A dilute two-dimensional Bose gas with one repulsive step

Spinless bosons fill the plane, with ħ = mass = 1 and a pair potential v(r) that is 2.25 up to r = 1 and 0 beyond. We bound the ground-state energy per particle, e, in the thermodynamic limit, at the densities n = 0.005, n = 2×10⁻¹¹, n = 2×10⁻¹⁶ and n = 10⁻⁴⁹.

Bounds on e are rounded outwards (lower ones down, upper ones up), and the gaps between them come from the printed numbers. Each k² is rounded down.

Solve ∇²f = vf outwards, with I₀(κr) and K₀(κr), κ = √v: κ = 1.5 gives f′/f = 0.8942 at r = 1. Matching ln(r/a) gives the scattering length a = exp(−1/0.8942) = 0.3268. Energies marked * are in units of the dilute limit, 2πn/|ln na²|.

Dyson's lemma. If −∇²f + vf = k²f has f > 0 and f′ ≥ 0 up to R, then integrating along rays in the other particles' Voronoi cells gives H ≥ k²X/2, where X counts the particles with a neighbour within R. The others form a packing, so their share is at most 2/(√3 nR²) (Thue), and e ≥ k²(1 − share)/2.

From above, take such an f with f′(b) just above 0, scaled to 1 from b on. Its product over pairs has e = (n/2)∫g(v − ½∇²ln f) (Jackson–Feenberg). The bracket is nonnegative, and as f ≤ 1 the pair distribution obeys g ≤ f²/(1 − h)², with h = n∫(1 − f²). So e ≤ e₂/(1 − h)², where e₂ = (n/2)∫(f′² + vf²).

Quantity | n = 0.005 | n = 2×10⁻¹¹ | n = 2×10⁻¹⁶ | n = 10⁻⁴⁹
na² | 0.000534 | 2.14×10⁻¹² | 2.14×10⁻¹⁷ | 1.07×10⁻⁵⁰
R | 21 | 340000 | 1.1×10⁸ | 4.7×10²⁴
k² | 0.00131 | 1.31×10⁻¹² | 8.74×10⁻¹⁸ | 1.58×10⁻⁵¹
packed share | 0.5237 | 0.499 | 0.4771 | 0.523
e* ≥ | 0.0748 | 0.0701 | 0.0697 | 0.0690
b | 6 | 100000 | 3×10⁷ | 1.5×10²⁴
h | 0.1004 | 0.02534 | 0.015656 | 0.00627
e₂* | 1.3888 | 1.08411 | 1.060688 | 1.01753
e* ≤ | 1.7161 | 1.1413 | 1.0947 | 1.0305

Cells (Lieb–Yngvason). In Neumann cells of side ℓ, keep a share η of the kinetic energy, with gap Δ = ηπ²/(2ℓ²), and turn the rest into UX, with U = (1 − η)k²/2. In the constant state |0⟩ of p particles, let q be the chance that a pair is within R, and q₀ ≤ 1 its value without walls. Then ⟨X⟩ ≥ x = p(q/q₀)(1 − (1 − q₀)^(p−1)), and counting pairs gives ⟨X²⟩/⟨X⟩ ≤ w = min(p, p(p − 1)q[2 + (p − 2)(4q₀ + (p − 3)q)]/x). Since X ≥ X|0⟩⟨0|X/⟨X⟩, the cell's energy Eₚ is at least the smaller root of E² − (Δ + Uw)E + ΔUx, and E₁ = 0. If Eₚ ≥ μp − c up to a p at which Eₚ ≥ μp, superadditivity extends that to all p, and e ≥ μ − c/(nℓ²). The tables show a few p, and their x, w and Eₚ* use unrounded inputs.

n = 0.005: ℓ = 20, R = 7.1, k² = 0.0165 and η = 0.64 give Δ* = 1.89, U* = 0.712 and q = 0.2846. Take μ* = 0.1895.
p | 2 | 3 | 4
x | 0.5691 | 1.369 | 2.241
w | 2.000 | 3.000 | 4.000
Eₚ* | 0.2502 | 0.5273 | 0.7588
Eₚ* − μ*p | −0.1288 | −0.0412 | 0.0008
The worst of all p ≤ 4 is p = 1, so e* ≥ 0.1895 − 0.1895/2, which certifies 0.0947.

n = 2×10⁻¹¹: ℓ = 330000, R = 100000, k² = 1.68×10⁻¹¹ and η = 0.45 give Δ* = 4.36, U* = 0.988 and q = 0.2185. Take μ* = 0.3165.
p | 2 | 4 | 6
x | 0.4370 | 1.938 | 3.716
w | 2.000 | 4.000 | 6.000
Eₚ* | 0.3125 | 1.169 | 1.911
Eₚ* − μ*p | −0.3205 | −0.097 | 0.012
The worst of all p ≤ 6 is p = 2, so e* ≥ 0.3165 − 0.3205/2.178, which certifies 0.169.

n = 2×10⁻¹⁶: ℓ = 10⁸, R = 3.4×10⁷, k² = 9.76×10⁻¹⁷ and η = 0.37 give Δ* = 5.58, U* = 0.939 and q = 0.2650. Take μ* = 0.3818.
p | 2 | 4 | 6
x | 0.5301 | 2.165 | 3.920
w | 2.000 | 4.000 | 6.000
Eₚ* | 0.3931 | 1.436 | 2.305
Eₚ* − μ*p | −0.3705 | −0.0912 | 0.0142
The worst of all p ≤ 6 is p = 1, so e* ≥ 0.3818 − 0.3818/2, which certifies 0.190.

n = 10⁻⁴⁹: ℓ = 5.2×10²⁴, R = 1.3×10²⁴, k² = 2.11×10⁻⁵⁰ and η = 0.33 give Δ* = 11.0, U* = 1.29 and q = 0.1566. Take μ* = 0.5219.
p | 2 | 6 | 9
x | 0.3133 | 3.182 | 5.930
w | 2.000 | 6.000 | 9.000
Eₚ* | 0.3367 | 2.849 | 4.712
Eₚ* − μ*p | −0.7071 | −0.2824 | 0.0149
The worst of all p ≤ 9 is p = 2, so e* ≥ 0.5219 − 0.7071/2.704, which certifies 0.260.

Result | n = 0.005 | n = 2×10⁻¹¹ | n = 2×10⁻¹⁶ | n = 10⁻⁴⁹
e* ≥, cells reoptimized for Temple's Ux(Δ − Uw)/(Δ − Ux) | 0.0777 | 0.134 | 0.161 | 0.237
best gap/upper bound | 94% | 85% | 83% | 75%